Ground state of 5 logarithmic charges on the interval (−2, 3) beside 3 fixed charges

5 classical unit charges move on the interval (−2, 3), with the pair energy −ln|x − x′|. Each also has the energy U(x) = −(3/2) ln|x + 2| − 5 ln|x| − ln|x − 3|, from a charge 3/2 fixed at −2, a charge 5 fixed at 0 and a charge 1 fixed at 3. Find the lowest energy E₀, and how many charges lie on each side of 0.

Bounds, including the cost of any other n, are rounded outwards (lower ones down, upper ones up). Gaps come from the printed bounds.

With the order fixed, and the number n of charges left of 0, every term is convex, so the energy lies above its tangent plane and a stationary point is that sector's minimum. Following Stieltjes, let y = Π(x − x_i). The force on x_i from the other mobile charges is y″/(2y′), and must equal U′ = −(3/2)/(x + 2) − 5/x − 1/(x − 3). So (x³ − x² − 6x)y″ + (15x² − 15x − 60)y′ vanishes at all 5 zeros of y, and is a multiple of y. The leading power fixes the factor as 95x + λ, with λ still free.

Moving 95xy to the left leaves a tridiagonal eigenvalue problem for λ:
1 ↦ −95x
x ↦ −80x² − 15x − 60
x² ↦ −63x³ − 32x² − 132x
x³ ↦ −44x⁴ − 51x³ − 216x²
x⁴ ↦ −23x⁵ − 72x⁴ − 312x³
x⁵ ↦ −95x⁵ − 420x⁴
The leading minors of λ minus this matrix, by the three-term recursion, are
λ
λ² + 15λ − 5700
λ³ + 47λ² − 15780λ − 182400
λ⁴ + 98λ³ − 26991λ² − 1191300λ + 68263200
λ⁵ + 170λ⁴ − 33663λ³ − 3779868λ² + 199117440λ + 7418937600
λ⁶ + 265λ⁵ − 27173λ⁴ − 7924533λ³ + 100763040λ² + 37843052400λ + 45376560000

The last has 6 real roots. Each gives a y with a different n, as isolating its zeros in interval arithmetic shows, so every sector is covered. Σx and E use the unrounded zeros.
λ | Σx | zeros | n | E, at least
−250.185 | −6.747 | −1.876, −1.675, −1.404, −1.078, −0.714 | 5 | −1.3070
−162.491 | −2.934 | −1.851, −1.609, −1.28, −0.879, 2.684 | 4 | −14.7469
−79.976 | 0.653 | −1.815, −1.513, −1.089, 2.28, 2.79 | 3 | −23.3574
−1.203 | 4.078 | −1.759, −1.349, 1.879, 2.467, 2.84 | 2 | −27.509649
75.762 | 7.424 | −1.65, 1.518, 2.116, 2.57, 2.87 | 1 | −27.3303
153.093 | 10.787 | 1.215, 1.781, 2.262, 2.639, 2.89 | 0 | −22.6920
Each sector attains its E, so −27.509649 ≤ E₀ ≤ −27.509648, with n = 2. Any other n costs at least 0.17 more. For n = 2, y ≈ x⁵ − 4.078x⁴ − 2.984x³ + 22.55x² − 0.6267x − 31.25.

Cluster bounds, for comparison. Averaging over all subsets of m charges, E is 20/(m(m − 1)) times the mean energy of a subset in the weaker field tU, with t = (m − 1)/4. The same equation gives a subset's minimum. The last column is the gap per pair, relative to the unit coupling.
m | t | best positions | minimum | factor | lower bound | gap
2 | 1/4 | −1.642, 2.679 | −3.60834 | 10 | −36.084 | 86%
3 | 1/2 | −1.647, 1.986, 2.8 | −9.51617 | 10/3 | −31.721 | 42%
4 | 3/4 | −1.649, 1.684, 2.397, 2.846 | −17.45281 | 5/3 | −29.089 | 16%